The three lowest ¹P° levels of O⁶⁺, with all forces screened at κ = 0.3

Two electrons move in continuous space around a fixed nucleus of charge 8. In atomic units,
H = p₁²/2 + p₂²/2 − 8exp(−0.3r₁)/r₁ − 8exp(−0.3r₂)/r₂ + exp(−0.3r₁₂)/r₁₂.
The ¹P° sector has L = 1, odd parity and symmetry in the positions of 1 and 2. Its continuum starts at E∞, the screened 1s energy of O⁷⁺. Enclose its lowest levels E₁ ≤ E₂ ≤ E₃, relative to the binding energies Bₖ = E∞ − Eₖ, taking the bound on E₄ from a homotopy.

Bounds and the final ranges are rounded outwards (lower ends down, upper ends up), but Ritz values along the path to the nearest. Gaps, shortfalls and margins come from the printed numbers, unless stated otherwise.

The start. Dropping exp(−0.3r₁₂)/r₁₂ leaves H(0), two electrons in −8exp(−0.3r)/r. Counting nodes in interval arithmetic gives −29.66589378 ≤ E∞ ≤ −29.66589377. Every other orbital lies above −5.9, and twice that exceeds E∞, so below E∞ one electron stays in 1s. Screening raises a level by between 0 and 2.4:
orbital | Coulomb | screened ≥ | Coulomb + 2.4
2p | −8.0000 | −5.8107 | −5.6000
3p | −3.5556 | −1.6419 | −1.1556
4p | −2.0000 | −0.4147 | 0.4000
5p | −1.2800 | −0.0460 | 1.1200
There is no 6p level below −0.007.
Adding E∞, the lowest ¹P° levels of H(0) are at least −35.4766 (1s2p), −31.3078 (1s3p), −30.0806 (1s4p), −29.7119 (1s5p) and −29.6729 (all the rest).

The homotopy. H(t) = H(0) + t exp(−0.3r₁₂)/r₁₂ increases with t, so a lower bound on a level holds for all later t. Each step picks a t at which level j is still under the known bound ρ on level j + 1, and bounds level j by Temple's inequality, Eⱼ ≥ ⟨H⟩ − σ²/(ρ − ⟨H⟩), for a function of 129 terms with variance σ². It starts from H(0)'s level 5, and rounds each bound down:
t | known | ⟨H(t)⟩ | σ² | new
0.755 | E₅ ≥ −29.6729 | −29.67811 | 2.16e-5 | E₄ ≥ −29.6823
So the index falls from 5 to 4, and that level's Ritz value at t = 1 is −29.6715.

The lowest Ritz values along the path, in the homotopy's space of 129 terms:
t | E₁ | E₂ | E₃ | E₄
0 | −35.4764 | −31.3077 | −30.0805 | −29.7118
0.25 | −35.0414 | −31.1584 | −30.0265 | −29.6984
0.5 | −34.6257 | −31.0165 | −29.9764 | −29.6873
0.75 | −34.2289 | −30.8821 | −29.9302 | −29.6783
1 | −33.8507 | −30.7551 | −29.8879 | −29.6715

Temple and Lehmann. Take the bound on E₄ as ρ = −29.6823. No level lies between E₃ and ρ, so (H − E₃)(H + 29.6823) ≥ 0. Any ψ with ⟨H⟩ < −29.6823 and variance σ² then gives E₃ ≥ ⟨H⟩ − σ²/(−29.6823 − ⟨H⟩). Temple's bound uses the third Rayleigh–Ritz function, and Lehmann's the function that maximizes the right-hand side, among
ψ = [w₂P(Ω) + w₁P(Ω − 2)] exp(−8r₁ − 1.8r₂) + w₂P(Ω − 2) exp(−12r₁ − 12r₂) + (1 ↔ 2),
where wⱼ = xⱼ + iyⱼ, and each P(n) is any polynomial of degree n in r₁, r₂, r₁₂ (absent for n < 0). The table gives the Ritz upper bound, that function's variance, the two lower bounds, and the gap from Lehmann to Ritz.
Ω | terms | Ritz | σ² | Temple | Lehmann | gap/B₃ | seconds
1 | 4 | 1.58 | 388 | – | – | – | 0.02
2 | 12 | −29.796 | 0.311 | −32.6 | −30.9 | 5.0 | 0.06
3 | 28 | −29.860 | 0.278 | −31.5 | −30.15 | 1.3 | 0.1
4 | 55 | −29.882 | 0.0843 | −30.31 | −29.927 | 0.20 | 0.2
5 | 96 | −29.8868 | 0.0231 | −30.00 | −29.8933 | 0.029 | 0.8
6 | 154 | −29.8876 | 0.00619 | −29.918 | −29.8888 | 0.0054 | 2
Up to Ω = 1 the Ritz value exceeds −29.6823, so no lower bound is given. Interval arithmetic certifies −29.8888 ≤ E₃ ≤ −29.8876, and the upper bound gives the scale B₃ ≈ 0.2217.

A certificate of 10 terms:
ψ = (1 − 1.4r₂ + 0.077r₁₂ − 0.045r₁₂² + 0.2r₂³ + 0.0073r₁₂³) w₂ exp(−8r₁ − 1.8r₂) + (0.018 − 0.013r₂) w₁ exp(−8r₁ − 1.8r₂) + (0.79r₁ + 1.4r₁₂) w₂ exp(−12r₁ − 12r₂) + (1 ↔ 2)
has ⟨H⟩ ≈ −29.869 and σ² ≈ 0.0585. Subtracting 0.0585/0.1867 gives E₃ ≥ −30.19, which is 1.4 B₃ short of the upper bound. Refitting without each term in turn, with unrounded coefficients, multiplies the shortfall by 2.6, 2.8, 1.2, 1.2, 3.3, 1.2, 1.1, 1.0, 1.1, 1.3. With so few terms the bound is still weaker than H(0)'s −30.0806.

What mattered for E₃. With the space at Ω = 5 restricted in one way at a time, the unrounded bounds lie this far from the unrounded Ritz value at Ω = 6, in units of B₃:
restriction | terms | Ritz above | Lehmann below
full space | 96 | 0.0039 | 0.025
without exp(−12r₁ − 12r₂) | 76 | 0.0056 | 0.19
no r₁₂ in P | 41 | 0.0060 | 0.73
even powers of r₁₂ in P | 60 | 0.0046 | 0.59
P linear in r₁₂ | 68 | 0.0040 | 0.12
P quadratic in r₁₂ | 84 | 0.0039 | 0.032
only the factor w₂ | 76 | 0.0041 | 0.034

Level 2. The lower bound on E₃, rounded down, now serves as ρ = −29.889, with
ψ = [w₂P(Ω) + w₁P(Ω − 2)] exp(−8r₁ − 3r₂) + w₂P(Ω − 2) exp(−12r₁ − 12r₂) + (1 ↔ 2).
Ω | terms | Ritz | σ² | Temple | Lehmann | gap/B₂ | seconds
1 | 4 | −30.14 | 4.43 | −48 | −34.1 | 3.6 | 0.02
2 | 12 | −30.68 | 1.22 | −32.3 | −31.06 | 0.35 | 0.07
3 | 28 | −30.745 | 0.316 | −31.12 | −30.791 | 0.042 | 0.1
4 | 55 | −30.7541 | 0.0462 | −30.808 | −30.7591 | 0.0046 | 0.3
5 | 96 | −30.75506 | 0.00647 | −30.7626 | −30.75561 | 5.1e-4 | 0.7
6 | 154 | −30.755145 | 6.22e-4 | −30.75587 | −30.755193 | 4.4e-5 | 2
At Ω = 2, by the unrounded values, Lehmann gives up about 0.024 in ⟨H⟩ to cut σ² from 1.22 to 0.306. So −30.755193 ≤ E₂ ≤ −30.755145, and the upper bound gives the scale B₂ ≈ 1.089.

A certificate of 9 terms:
ψ = (1 − 0.79r₂ + 0.26r₁₂ − 0.12r₁r₂ + 0.11r₁r₁₂ − 0.23r₁₂² − 0.5r₂³ − 0.23r₂²r₁₂ + 0.2r₂r₁₂²) w₂ exp(−8r₁ − 3r₂) + (1 ↔ 2)
has ⟨H⟩ ≈ −30.7276 and σ² ≈ 0.0933. Subtracting 0.0933/0.8386 gives E₂ ≥ −30.839, which is 0.077 B₂ short of the upper bound. Refitted without each term in turn, the shortfall grows by factors of 16, 5.0, 2.8, 1.1, 1.1, 2.2, 3.3, 1.1, 1.3.

Uncertified moments of three trial functions for E₂, where a cusp is the mean logarithmic slope of ψ at contact:
function | Ritz, Ω = 2 | Lehmann, Ω = 2 | Ritz, Ω = 6
⟨r₁⟩ = ⟨r₂⟩ | 0.9324 | 0.8950 | 1.066
⟨r₁₂⟩ | 1.687 | 1.613 | 1.953
⟨1/r₁₂⟩ | 0.8277 | 0.8984 | 0.7218
cusp in r₁ (Kato's value: −8) | −8.033 | −8.005 | −8.000

Level 1. The lower bound on E₂, rounded down, now serves as ρ = −30.76, with
ψ = [w₂P(Ω) + w₁P(Ω − 2)] exp(−8r₁ − 4.5r₂) + w₂P(Ω − 2) exp(−12r₁ − 12r₂) + (1 ↔ 2).
Ω | terms | Ritz | σ² | Temple | Lehmann | gap/B₁ | seconds
0 | 1 | −33.2 | 9.00 | −36.9 | −36.9 | 0.88 | 0.01
1 | 4 | −33.80 | 1.29 | −34.23 | −34.06 | 0.062 | 0.02
2 | 12 | −33.8485 | 0.166 | −33.903 | −33.870 | 0.0051 | 0.07
3 | 28 | −33.85058 | 0.0222 | −33.8578 | −33.8539 | 7.9e-4 | 0.1
4 | 55 | −33.850674 | 0.00268 | −33.85155 | −33.85116 | 1.2e-4 | 0.3
5 | 96 | −33.850680 | 3.31e-4 | −33.85079 | −33.850741 | 1.5e-5 | 0.7
6 | 154 | −33.8506808 | 3.37e-5 | −33.850692 | −33.8506870 | 1.5e-6 | 2
So −33.8506870 ≤ E₁ ≤ −33.8506808, and the upper bound gives the scale B₁ ≈ 4.185.

A certificate of 8 terms:
ψ = (1 + r₂ + 0.41r₁₂ − 0.46r₁r₂ + 0.46r₁r₁₂ − 0.4r₁₂² + 1.1r₂³ + 0.13r₁₂³) w₂ exp(−8r₁ − 4.5r₂) + (1 ↔ 2)
has ⟨H⟩ ≈ −33.8397 and σ² ≈ 0.0966. Subtracting 0.0966/3.0797 gives E₁ ≥ −33.872, which is 0.0051 B₁ short of the upper bound. Refitted without each term in turn, the shortfall grows by factors of 58, 12, 4.6, 1.9, 2.0, 2.2, 4.7, 1.4.

Where the slack in E₁ is. By quadrature, each range of the larger distance holds these shares of the Ritz function's probability and variance:
max(r₁, r₂) | probability at Ω = 5 | σ² at Ω = 2 | σ² at Ω = 5
below 0.06 | < 0.1% | 4.0% | 1.5%
0.06 to 0.2 | 0.8% | 44.3% | 12.6%
0.2 to 0.8 | 62.5% | 41.7% | 79.7%
0.8 to 2 | 36.4% | 9.1% | 5.5%
above 2 | 0.3% | 0.9% | 0.7%

What the starting level buys:
start at t = 0 | steps in t | E₄ ≥ | margin over E₃'s upper bound, in B₃
E₄ ≥ −29.7119 | none | −29.7119 | 0.79
E₅ ≥ −29.6729 | 0.755 | −29.6823 | 0.93

What follows. One unit of energy is about 27.211 eV, and the approximate values come from the lower ends. The last 2 columns show how far each lower bound falls short of the best upper one, divided by that level's scale.
k | Bₖ | ≈ Bₖ in eV | H(0) | Lehmann
1 | 4.1847870 to 4.1847933 | 114 | 0.39 | 1.5e-6
2 | 1.089251 to 1.089300 | 29.6 | 0.51 | 4.4e-5
3 | 0.2217 to 0.2230 | 6.03 | 0.87 | 0.0054
The fourth ¹P° level is bound by at most 0.017.